Is there a bond in the 4fσ state of FH⁹⁺?

An electron in ℝ³ has H = −½Δ − 9/r_A − 1/r_B in atomic units, with A and B fixed R apart. In ξ = (r_A+r_B)/R and η = (r_B−r_A)/R, the level that becomes 4f in the united atom, 4fσ, has axial angular momentum m = 0, no node in ξ and 3 nodes in η. With its energy E(R), does W = E + 9/R have a well, or dip under its limit at infinite R?

Bounds are rounded outwards (lower ones down, upper ones up), with distances after "good to" rounded up. The percentage and the limit on t come from the printed numbers, and are rounded down.

1sσ, 2pσ, 3dσ and 4fσ never cross, so at large R they end at −81/2 (n = 1 on A), −81/8 (n = 2 on A), −9/2 (n = 3 on A) and −81/32 (n = 4 on A), 4fσ with parabolic numbers n₁ = 0, n₂ = 3. There W ≈ −81/32 + 8/R − 2/R² − 104/(27R³) (uncertified), which repels at long range through the charges 1 and 8 of the fragments.

With E = −2p²/R², 2r_Ar_B(H−E) is the sum of X = −∂(ξ²−1)∂ + p²(ξ²−1) − 10Rξ on ξ > 1 and Y = −∂(1−η²)∂ + p²(1−η²) − 8Rη on |η| < 1. X's lowest eigenvalue α and Y's fourth β grow with p and cancel at the level, so 4fσ lies above a trial energy exactly when α + β > 0 there. On Laguerre and Legendre series, X and Y are diagonal plus a sum of squares. Dropping the squares beyond a cut gives exact floors under α and β, and zeroing the coefficients beyond it gives ceilings. At R = 3.9, cuts at N Laguerre and L Legendre terms give:
N | L | W ≥ | W ≤ | above −81/32?
2 | 5 | −8.94 | −0.26 | undecided
2 | 7 | −3.13 | −0.62 | undecided
2 | 9 | −0.93 | −0.77 | yes
2 | 11 | −0.83 | −0.79 | yes
3 | 11 | −0.80 | −0.79 | yes

By the virial theorem the product RE falls as R grows, with slope −⟨−½Δ⟩. So a floor under E at R keeps W ≥ −81/32 inwards as far as (RE + 9)/(−81/32). From R = 40:
E(40) ≥ −2.56, so RW ≥ 40×(−2.56) + 9 = −93.4, good to 36.9.
E(36.9) ≥ −2.56, so RW ≥ 36.9×(−2.56) + 9 = −85.464, good to 33.8.
E(33.8) ≥ −2.57, so RW ≥ 33.8×(−2.57) + 9 = −77.866, good to 30.8.
E(30.8) ≥ −2.57, so RW ≥ 30.8×(−2.57) + 9 = −70.156, good to 27.8.
E(27.8) ≥ −2.58, so RW ≥ 27.8×(−2.58) + 9 = −62.724, good to 24.8.
E(24.8) ≥ −2.58, so RW ≥ 24.8×(−2.58) + 9 = −54.984, good to 21.8.
E(21.8) ≥ −2.59, so RW ≥ 21.8×(−2.59) + 9 = −47.462, good to 18.8.
E(18.8) ≥ −2.6, so RW ≥ 18.8×(−2.6) + 9 = −39.88, good to 15.8.
E(15.8) ≥ −2.61, so RW ≥ 15.8×(−2.61) + 9 = −32.238, good to 12.8.
E(12.8) ≥ −2.63, so RW ≥ 12.8×(−2.63) + 9 = −24.664, good to 9.8.
E(9.8) ≥ −2.66, so RW ≥ 9.8×(−2.66) + 9 = −17.068, good to 6.8.
E(6.8) ≥ −2.74, so RW ≥ 6.8×(−2.74) + 9 = −9.632, good to 3.9.
E(3.9) ≥ −3.11, so RW ≥ 3.9×(−3.11) + 9 = −3.129, good to 1.3.
E(1.3) ≥ −3.36, so RW ≥ 1.3×(−3.36) + 9 = 4.632, which isn't negative.
These 14 steps (0.1 s) prove W ≥ −81/32 for all R ≤ 40. They exclude neither a well above −81/32 nor one beyond 40. The 8/R alone would allow steps of 8/(81/32) ≈ 3.16; the first is 3.1, and the shortest but the last 2.6.

At R = 3.9, E ≤ −3.103 lies at least 0.571 under −81/32, which is at least 24.7% of the repulsion 9/3.9. Multiplying both charges by t and dividing R by t multiplies E by t² and the repulsion by t³, so 4fσ would dip under its limit for t < 0.247.